First hole band in a continuum model of twisted bilayer WS₂ at 2.5°

Take a moiré period of 7.3 nm and a mass of 0.4 mₑ, rounded so that a wave p = (h, j), in reciprocal vectors 60° apart, costs 94|p|² = 94(h² + hj + j²) meV. Summing over g = (1, 0), (−1, 1), (0, −1), and with illustrative couplings, one valley's holes see −42 Σ cos(g·r + 75°) in layer 1 and −42 Σ cos(g·r − 75°) in layer 2. Tunnelling out of layer 2 multiplies by −13 Σ exp(iq·r), over q = (−1/3, −1/3), (2/3, −1/3), (−1/3, 2/3). Bloch vector k has p = k + G + K in layer 1 and k + G − K in layer 2, with K = (1/3, 1/3). G is any reciprocal vector. With bands E₁(k) ≤ E₂(k) ≤ …, bound the first one's width W and the gap Δ = min E₂ − max E₁, and test whether the band is topological.

Bounds not marked as approximate are rounded outwards (lower ones down, upper ones up), scaled squared distances up and margins down. Percentages and bounds on W and Δ come from the printed numbers.

The potential is at least −89.1 and the tunnelling at most 39 in norm, so H ≥ 94|p|² − 128.1. Using that on the waves beyond a cutoff, in the Schur complement, gives a lower matrix to set against Ritz's. At Γ and ±K, combine each wave with its turns by 120°, which takes (1, 0) to (−1, 1), and by 240°, weighted by 1, ωᵐ and ω²ᵐ, with ω = exp(2πi/3). H conserves this rotation index m, and the waves with |p|² ≤ 1/3 give these small matrices:

k | m | layer: diagonal entry | size of coupling | lowest level ≤ | with more waves
Γ | 0 | 1: 94/3 − 42 cos 75° ≈ 20.46; 2: 94/3 − 42 cos 75° ≈ 20.46 | 26 | −5.5 | [−12.6, −12.5]
Γ | 1 | 1: 94/3 − 42 cos 195° ≈ 71.902; 2: 94/3 − 42 cos 195° ≈ 71.902 | 13 | 59.0 | [27.3, 27.4]
Γ | 2 | 1: 94/3 − 42 cos 315° ≈ 1.63; 2: 94/3 − 42 cos 315° ≈ 1.63 | 13 | −11.3 | [−17.1, −17.0]
K | 0 | 1: 94/3 − 42 cos 75° ≈ 20.46; 2: 0 | 13√3 | −14.5 | [−30.3, −30.2]
K | 1 | 1: 94/3 − 42 cos 315° ≈ 1.63 | – | 1.7 | [−11.2, −11.1]
K | 2 | 1: 94/3 − 42 cos 195° ≈ 71.902 | – | 72.0 | [36.1, 36.2]

Inversion with the layers swapped gives −K the levels of K, with the same m. In the whole zone |k| ≤ 1/√3, and one lower matrix serves for all levels below −6 if the omitted waves lie higher:

waves | omitted waves at least | upper − lower for E₁ and E₂ at the corners
24 | 94(√(13/3) − 1/√3)² − 128.1 ≈ 85 | up to about 3.7
42 | 94(√(19/3) − 1/√3)² − 128.1 ≈ 225 | up to about 0.12
72 | 94(√(31/3) − 1/√3)² − 128.1 ≈ 526 | up to about 0.00089

The symmetry k → −k, the rotations and a mirror with complex conjugation leave 1/12 of the zone, a triangle with corners Γ = (0, 0), M = (1/2, 0) and K = (1/3, 1/3). Cut it into cells, and let μ ≤ E₁ be the lower matrix's least eigenvalue. For any point c, μ − 94|k − c|² is concave in k, so its least value at the corners bounds the whole cell. With rounded entries, four triangles give E₁ ≥ −31.0:

corners | μ there | c | 94 × squared distance to c | least difference
Γ, M, (1/6, 1/6) | −17.1, −28.9, −26.5 | (0.38, 0) | 13.6, 1.4, 3.6 | −30.7
(1/6, 1/6), (1/3, 1/12), K | −26.5, −28.2, −30.3 | (0.32, 0.26) | 4.4, 2.8, 0.7 | −31.0
(1/3, 1/12), (5/12, 1/6), K | −28.2, −29.6, −30.3 | (0.33, 0.25) | 2.6, 0.7, 0.7 | −31.0
(1/3, 1/12), M, (5/12, 1/6) | −28.2, −28.9, −29.6 | (0.44, 0.11) | 1.5, 0.9, 0.3 | −29.9

From above, freeze each cell's lowest state at its centre. Its energy is convex in k, so the corners prove E₁ ≤ −14.6:

corners | frozen state's energy there
Γ, (1/4, 0), (1/12, 1/12) | −14.6, −24.0, −21.1
(1/12, 1/12), (1/4, 0), (1/6, 1/6) | −21.2, −24.1, −25.7
(1/6, 1/6), M, K | −25.0, −26.1, −28.4
(1/4, 0), M, (1/6, 1/6) | −24.6, −27.4, −24.6

E₂ is bounded from below like E₁, after adding to the lower matrix a large multiple of the projector on the centre's lowest state, which has rank one. Conversely, E₁ ≤ −30.256 at K, E₁ ≥ −17.010 at Γ and E₂ ≤ −13.127 at M, so Δ ≤ 3.883 and W ≥ 13.246. The slack is the distance to that, as a share of it. Now bisect the worst cell repeatedly, each half keeping its parent's bound if that is better. Here the corner values and distances aren't rounded.

triangles, at most | min E₁ ≥ | max E₁ ≤ | min E₂ ≥ | W ≤ | slack | time
4 | −30.9 | −14.6 | −15.6 | 16.3 | 23% | 0.2 s
16 | −30.267 | −17.007 | −13.394 | 13.260 | 0.11% | 0.6 s
64 | −30.267 | −17.007 | −13.129 | 13.260 | 0.11% | 1.5 s

So 13.246 ≤ W ≤ 13.260 and 3.878 ≤ Δ ≤ 3.883 meV. The band is isolated, with Δ/W ≥ 0.29, and has m = 2, 0 and 0 at Γ, K and −K. Up to sign, their sum is the Chern number modulo 3, so it isn't zero.

As the tunnelling varies from its 13 meV, these are the lowest state's m and the least margin by which it lies below the next:

tunnelling | Γ | K | −K
2 | 2, by 1.9 | 0, by 11 | 0, by 11
5 | 2, by 4.9 | 0, by 12 | 0, by 12
12 | 2, by 6.0 | 0, by 18 | 0, by 18
30 | 0, by 20 | 0, by 40 | 0, by 40

So bands 1 and 2 touch at Γ between 12 and 30.